Ground-state bootstrap of two planar rotors with gear-like coupling

The angles φⱼ have period 2π, and nⱼ = −i ∂/∂φⱼ has no cut-off. H = n₁² + 0.5n₂² + V, with
  V = −2 cos 2φ₁ − 2 cos 2φ₂ − 3 cos(2φ₁ + φ₂).
Bound the ground energy E₀ on both sides.

Bounds are rounded outwards (lower ones down, upper ones up). Gaps and growth factors come from the printed numbers.

The ground state is invariant under φ₁ → φ₁ + π and (φ₁, φ₂) → (−φ₁, −φ₂). For an angle θ, write i[H, θ] = 2κm with [θ, m] = i, and V′ = i[m, V]. The stationarity of m sin tθ is the recursion 2κt⟨m cos tθ m⟩ = ⟨V′ sin tθ⟩ − ½κt³⟨cos tθ⟩. For instance, at t = 1:
  θ = 2φ₁ + φ₂: κ = 4.5, m = (4n₁ + n₂)/9, V′ = (16 sin 2φ₁ + 4 sin 2φ₂ + 27 sin(2φ₁ + φ₂))/9
    ⟨m cos θ m⟩ = (54 + 32⟨cos φ₂⟩ − 81⟨cos(2φ₁ + φ₂)⟩ + 8⟨cos(2φ₁ − φ₂)⟩ − 32⟨cos(4φ₁ + φ₂)⟩ − 8⟨cos(2φ₁ + 3φ₂)⟩ − 54⟨cos(4φ₁ + 2φ₂)⟩)/324
  θ = 2φ₁: κ = 4, m = 0.5n₁, V′ = 2 sin 2φ₁ + 3 sin(2φ₁ + φ₂)
    ⟨m cos θ m⟩ = (2 + 3⟨cos φ₂⟩ − 4⟨cos 2φ₁⟩ − 2⟨cos 4φ₁⟩ − 3⟨cos(4φ₁ + φ₂)⟩)/16
  θ = 2φ₂: κ = 2, m = 0.5n₂, V′ = 2 sin 2φ₂ + 1.5 sin(2φ₁ + φ₂)
    ⟨m cos θ m⟩ = (4 − 4⟨cos 2φ₂⟩ + 3⟨cos(2φ₁ − φ₂)⟩ − 4⟨cos 4φ₂⟩ − 3⟨cos(2φ₁ + 3φ₂)⟩)/16

For a real periodic F, H is the local energy ε = (H exp F)/exp F plus a positive form in the operators ∂ⱼ − ∂ⱼF. Take
  F = 0.4 cos 2φ₁ + 0.6 cos 2φ₂ + 0.3 cos(2φ₁ + φ₂)
  ∂₁F = −0.8 sin 2φ₁ − 0.6 sin(2φ₁ + φ₂)
  ∂₂F = −1.2 sin 2φ₂ − 0.3 sin(2φ₁ + φ₂)
  ε = −0.8825 − 0.48 cos φ₂ − 0.4 cos 2φ₁ − 0.8 cos 2φ₂ − 1.65 cos(2φ₁ + φ₂) − 0.18 cos(2φ₁ − φ₂) + 0.32 cos 4φ₁ + 0.36 cos 4φ₂ + 0.48 cos(4φ₁ + φ₂) + 0.18 cos(2φ₁ + 3φ₂) + 0.2025 cos(4φ₁ + 2φ₂)
A sum of squares proves ε ≥ −3.46, so E₀ ≥ −3.46. With more harmonics,
  F = 1.23 cos φ₂ + 0.44 cos 2φ₁ + 0.36 cos 2φ₂ + 0.37 cos(2φ₁ + φ₂) − 0.02 cos 4φ₂ − 0.04 cos(4φ₁ + φ₂)
  ε = −1.21785 − 0.479 cos φ₂ − 0.34175 cos 2φ₁ − 0.872975 cos 2φ₂ − 1.1942 cos(2φ₁ + φ₂) − 0.1332 cos(2φ₁ − φ₂) + 0.492 cos 3φ₂ + 0.4118 cos 4φ₁ + 0.22755 cos(2φ₁ + 2φ₂) − 0.0304 cos 4φ₂ − 0.0088 cos(4φ₁ + φ₂) + 0.0144 cos(4φ₁ − φ₂) + 0.1332 cos(2φ₁ + 3φ₂) + 0.0148 cos(2φ₁ − 3φ₂) − 0.0492 cos 5φ₂ + 0.283425 cos(4φ₁ + 2φ₂) − 0.0288 cos 6φ₂ − 0.1408 cos(6φ₁ + φ₂) − 0.0144 cos(4φ₁ + 3φ₂) − 0.0016 cos(4φ₁ − 3φ₂) − 0.0148 cos(2φ₁ + 5φ₂) − 0.1258 cos(6φ₁ + 2φ₂) + 0.0016 cos 8φ₂ + 0.0016 cos(4φ₁ + 5φ₂) + 0.0132 cos(8φ₁ + 2φ₂)
Now ε ≥ −3.07, so E₀ ≥ −3.07.

At level L, an operator O combines products of up to L of V's exponentials, and of up to L − 1 with one nⱼ. Every state has ⟨O†O⟩ ≥ 0, and the ground state is stationary and has ⟨O†[H, O]⟩ ≥ 0 too. The least and greatest ⟨H⟩ that they allow bound E₀, by exactly checked semidefinite duals. The gap is from the lower bound to the best trial energy, relative to the energy gained from V, −E₀ ≈ 2.76.

L | operators | lower, from ⟨O†O⟩ alone | lower | upper | gap | seconds
1 | 9 | −3.40 | −3.21 | none | 0.16 | 0.07
2 | 39 | −2.805 | −2.7642 | 0.01 | 0.0013 | 0.6
3 | 103 | −2.7677 | −2.76061936 | −0.42 | 2.8×10⁻⁷ | 14

Trial states give E₀ ≤ −2.688 (a product state) and E₀ ≤ −2.76061858 (all |nⱼ| ≤ 15). With constraints left out at level 2:

restriction | lower | distance from the best trial energy grows by
no exponential multiplies an nⱼ | −2.842 | ×23
⟨O†[H, O]⟩ ≥ 0 only at level 1, stationarity kept | −2.802 | ×12
no product of two exponentials | −2.851 | ×25
no new operator uses 2φ₁ + φ₂ | −2.808 | ×13
no new operator uses 2φ₁ | −2.803 | ×12

The constraints bound other means too. The last two columns are uncertified.

mean of | certified at level 2, with ⟨H⟩ ≤ the trial energy | an optimum of ⟨O†O⟩ ≥ 0 at level 1 | product state
cos(2φ₁ + φ₂) | [0.625, 0.646] | 0.66 | 0.59
cos 2φ₁ | [0.635, 0.658] | 0.67 | 0.65
cos 2φ₂ | [0.6643, 0.6717] | 0.68 | 0.69
n₁² | [1.08, 1.19] | 0.85 | 1.10
n₁n₂ | [0.226, 0.244] | 0.17 | 0 within 10⁻⁴
n₂² | [1.257, 1.294] | 0.89 | 1.34

Second-order perturbation theory gives −2.500, which is provably too high. The harmonic approximation min V + ½Σω, with min V ≈ −7 and ω ≈ 2.95, 6.50, gives −2.275, which is provably too high.